Six strictly correlated electrons in a Gaussian dot with a power-law core

In the continuous plane, six electrons have a density ρ that is the sum of a part ∝ (1 + r²/4)⁻⁵, holding 3, and a part ∝ exp(−r²/25), holding 3. Pairs at distance d repel with w = 1/d. V is the least mean repulsion of any plan, a joint distribution of the 6 positions with density ρ.

Bounds on V and on integrals are rounded outwards (lower ones down, upper ones up), and percentages come from the printed numbers unless stated otherwise. The tangent's constant term is rounded down.

For a closed-form bound, project each position stereographically to a unit vector X in three dimensions, with r = 1.3 on the equator. Then 1/d = cc′/|X − X′| for c² = 2.6/(1.69 + r²). By its tangent in |X − X′|² near 1.55², 1/|X − X′| is at least 0.6991 + 0.2685 X·X′. The pair sums are squares of Σc and ΣcX less self-terms, and a mean square is at least the squared mean. With ∫ρc ≥ 4.295, ∫ρc² ≤ 3.802 and |∫ρcX| ≥ 0.56, this gives V ≥ ½[0.6991(4.295² − 3.802) + 0.2685(0.56² − 3.802)] ≥ 4.65.

Upper bounds. The mean number N(r) within r is 1, 2, … at r = 0.633, 1.05, 1.71, 3.22, 5.24. Cut ρ into 2400 thin annuli of equal weight, deal them into 400 equally likely configurations, optimize each one's angles and rotate it at random. Placing electrons at N(r) = t, 1 + t, 2 + t, … for 0 < t < 1 gives V ≤ 4.8914, the zigzag t, 2 − t, 2 + t, 4 − t, 4 + t, … gives 4.8086, and annealing the deal gives 4.7943 (5 s).

Lower bounds. Suppose w ≥ g = u(r) + u(r′) + Σ_{l≤L} K_l(r, r′) cos lθ at all radii and mutual angles θ, where each kernel K_l is positive semidefinite. Summed over all pairs and self-pairs, its term is a sum of squared multipole moments, which average at least those of ρ (zero for l > 0). So V ≥ 5∫ρu + ½∬ρρK₀ − ½Σ∫ρK_l(r, r). A semidefinite program finds g in 18 radial splines, and interval arithmetic checks it everywhere, lowering it slightly where needed. Gaps to the best plan are relative to its repulsion:
L | unknowns | V ≥ | gap | time | g at r = r′ = 1.7
0 | 171 | 4.1458 | 14% | 5 s | 0.294
1 | 342 | 4.7477 | 0.97% | 6 s | 0.399 + 0.119 cos θ
2 | 513 | 4.7880 | 0.13% | 7 s | 0.440 + 0.173 cos θ + 0.028 cos 2θ
3 | 684 | no gain | 0.13% | 7 s | 0.440 + 0.174 cos θ + 0.028 cos 2θ
4 | 855 | 4.7881 | 0.13% | 8 s | 0.440 + 0.175 cos θ + 0.029 cos 2θ
Terms of g under 0.0005 in size are left out.

So 4.7881 ≤ V ≤ 4.7943. What follows is uncertified. In the best plan, multipole fluctuations account for 10% of the unrounded gap (l = 0), 21% (l = 1), 13% (l = 2), 2% (l = 3) and 3% (l = 4). The rest is any other l, w − g on the plan's pairs, and discretization.

The bound's derivative approximates the Kantorovich potential v = δV/δρ; a trap −v would balance the repulsion. The last three columns are averages over the best plan, for an electron at r and for the count within r:
r | N(r) | ρ | v − v(8.2) | r² × outward force | distance to nearest neighbour | count's variance
0.26 | 0.20 | 0.92 | 2.63 | 0.04 | 1.3 | 0.16
0.47 | 0.61 | 0.77 | 2.48 | 0.19 | 1.2 | 0.24
0.69 | 1.14 | 0.58 | 2.28 | 0.46 | 1.2 | 0.20
0.9 | 1.66 | 0.42 | 2.07 | 0.78 | 1.3 | 0.42
1.2 | 2.29 | 0.24 | 1.80 | 1.25 | 1.4 | 0.29
1.5 | 2.75 | 0.14 | 1.55 | 1.67 | 1.5 | 0.21
2 | 3.26 | 0.062 | 1.23 | 2.23 | 2.0 | 0.19
2.9 | 3.82 | 0.031 | 0.827 | 3.00 | 2.7 | 0.17
3.8 | 4.31 | 0.022 | 0.564 | 3.50 | 3.5 | 0.23
4.9 | 4.85 | 0.015 | 0.346 | 3.90 | 4.4 | 0.37
6.3 | 5.39 | 0.0078 | 0.162 | 4.20 | 5.7 | 0.24
8.2 | 5.80 | 0.0026 | 0 | 4.46 | 7.3 | 0.16

How closely the rounded series for g follow w at r = r′ = 1.7 (rounded and not yet lowered, they can slightly exceed it):
θ | w | L = 1 | L = 2 | L = 4
15° | 2.253 | 0.514 | 0.631 | 0.634
30° | 1.136 | 0.502 | 0.604 | 0.606
45° | 0.769 | 0.483 | 0.562 | 0.564
60° | 0.588 | 0.459 | 0.513 | 0.513
75° | 0.483 | 0.430 | 0.461 | 0.460
90° | 0.416 | 0.399 | 0.412 | 0.411
105° | 0.371 | 0.368 | 0.371 | 0.370
120° | 0.340 | 0.340 | 0.340 | 0.338
150° | 0.304 | 0.296 | 0.304 | 0.303
180° | 0.294 | 0.280 | 0.295 | 0.294

Each program's dual is a relaxed pair distribution. In any plan 6 + 2⟨Σ_{i<j} cos lθ⟩ is a mean square, but these distributions need to keep it nonnegative only for l ≤ L:
l | L = 1 | L = 2 | L = 4 | plan
1 | 0.2 | 0.2 | 0.2 | 0.1
2 | −15 | 2.2 | 2.3 | 2.8
3 | 15 | 2.9 | 4 | 0.9
4 | 18 | 13 | 13 | 15
5 | −3 | −4 | −2.8 | 0.6
6 | 6 | 14 | 14 | 13

Some of the plan's configurations, as radii and angles from the outermost, with their repulsion before rounding:
6.5 at 0°, 6.2 at 179°, 1.6 at 290°, 1.6 at 69°, 1.1 at 180°, 0.18 at 359°: repulsion 4.63
9.3 at 0°, 2.9 at 133°, 2.8 at 230°, 1.1 at 53°, 1.1 at 311°, 0.32 at 180°: repulsion 4.80
7.0 at 0°, 3.8 at 145°, 2.6 at 245°, 1.2 at 69°, 0.85 at 325°, 0.42 at 181°: repulsion 4.84
6.0 at 0°, 3.4 at 127°, 3.3 at 234°, 0.93 at 55°, 0.92 at 307°, 0.51 at 180°: repulsion 4.89
5.4 at 0°, 5.0 at 165°, 2.2 at 262°, 1.6 at 83°, 0.59 at 345°, 0.55 at 180°: repulsion 4.83